Temple's bound with a proved gap for the dication of [4]radialene in the Hubbard model

The neutral parent is C₈H₈, with the SMILES C=C1C(=C)C(=C)C1=C. Its eight carbons, numbered in that order, have one π orbital each, and the eight bonds are 1–2–3–4, 5–6, 7–8, 2–7, 3–5 and 5–7. The Hamiltonian is H = −t Σ hᵢⱼ + U Σ nᵢ↑nᵢ↓, where hᵢⱼ = Σσ (c†ᵢσ cⱼσ + h.c.) hops along a bond. Here t = 1 and U = 2, so energies are in units of t.

With six π electrons and total spin 0, this finite lattice model has 1,176 multiplets, with energies E₀ ≤ E₁ ≤ …. We bound E₀ from both sides, using only products of the Hamiltonian with vectors.

Bounds are rounded outwards: lower ones (including Temple's ρ) down, and upper ones (the mean energies) up. Differences and percentages come from the printed numbers.

Temple's inequality says that a state with mean energy m and variance σ² gives E₀ ≥ m − σ²/(ρ − m), provided that m < ρ ≤ E₁. It follows from ⟨(H − E₀)(H − ρ)⟩ ≥ 0. A Ritz value for E₁ is an upper bound, so it can't serve as ρ. But the repulsion is positive, so no level Eⱼ falls as U grows, and at U = 0 all are known. The Hückel levels are ±2.4142, ±1 (twice) and ±0.4142. Listing their occupations from the lowest up, the free singlets begin:

level | occupations | energy
E₀ | 222 | −8.8284
E₁–E₂ | 2121, 2211 | −8.2426
E₃–E₅ | 2112, 2202, 2022 | −7.6568
E₆–E₇ | 21201, 22101 | −7.4142
E₈–E₁₆ | 212001, 2120001, 221001, … | −6.8284
E₁₇–E₂₈ | 211101, 2111001, 220101, … | −6.2426

The free E₁ gives ρ = −8.243, but at U = 2 the best trial state has m = −7.011216, which is above it. So start from E₁₇ ≥ −6.243 and raise U in steps, with the start and the steps planned from the numerical low spectrum up to the final U. Eⱼ ≥ x means that at most j levels lie below x, so finding i of them in a window under x leaves at most j − i below the window, there and at all larger U. Residuals verify each value to 10⁻⁴ (0.02 s in all, without the planning).

U | known | eigenvalues found below that | conclusion
0.35 | E₁₇ ≥ −6.243 | −6.2486, −6.2525, −6.3339, −6.3898, −6.4270, −6.4308, −6.4330, −6.4527, −6.5183 | E₈ ≥ −6.519
0.8 | E₈ ≥ −6.519 | −6.5263, −6.5263 | E₆ ≥ −6.527
1 | E₆ ≥ −6.527 | −6.5586, −6.5974 | E₄ ≥ −6.598
1.3 | E₄ ≥ −6.598 | −6.6167 | E₃ ≥ −6.617
1.55 | E₃ ≥ −6.617 | −6.6543, −6.6543 | E₁ ≥ −6.655

So ρ = −6.655 is valid at U = 2, whereas such a chain from E₆ or E₈ is estimated to end near −7.55 or −6.91. The trial states are Lanczos vectors grown from the free ground singlet, which has Σ⟨nᵢ↑nᵢ↓⟩ = 4×0.08215 + 4×0.21473 = 1.18752, and so m ≈ −8.8284 + 2×1.18752. The tridiagonal matrix begins with −6.45, −1.27, 1.11, 2.06, 3.08 on its diagonal and 1.54, 2.79, 4.19, 4.74 beside it. Lehmann's bound is Temple's for the vector of the same Krylov space that makes it highest. Widths are shares of the 0.558 that m gains in all.

Lanczos steps | m ≥ E₀ | σ² | ρ − m | Temple | width | Lehmann | width
0 | −6.453 | 2.36 | −0.202 | no bound | – | no bound | –
1 | −6.8746 | 0.543 | 0.2196 | −9.35 | 444% | −9.03 | 386%
2 | −6.953 | 0.199 | 0.298 | −7.63 | 121% | −7.43 | 85%
3 | −6.983 | 0.103 | 0.328 | −7.30 | 57% | −7.17 | 34%
4 | −6.999 | 0.0585 | 0.344 | −7.17 | 31% | −7.082 | 15%
6 | −7.0098 | 0.00599 | 0.3548 | −7.027 | 3.1% | −7.021 | 2.0%
8 | −7.01108 | 0.000782 | 0.35608 | −7.0133 | 0.40% | −7.0125 | 0.25%
10 | −7.011208 | 0.000048 | 0.356208 | −7.01135 | 0.025% | −7.011305 | 0.017%
12 | −7.011216 | 0.0000072 | 0.356216 | −7.011237 | 0.0038% | −7.011229 | 0.0023%

Taking E₀ ≈ −7.011216, after three steps the upper bound is off by 0.028 and Temple's by 0.29. The inequality allows the admixed states to sit at ρ, 0.356 above E₀, while their typical excitation energy σ²/(m − E₀) is 0.103/0.028 ≈ 3.7. The numerical E₁ ≈ −6.310 in place of ρ would narrow Temple's last bracket by a factor of 1.97. Temple's last bound is −7.011237, and Lehmann's best gives −7.011229 ≤ E₀ ≤ −7.011216. This singlet is nondegenerate, with the next at least 0.356216 higher.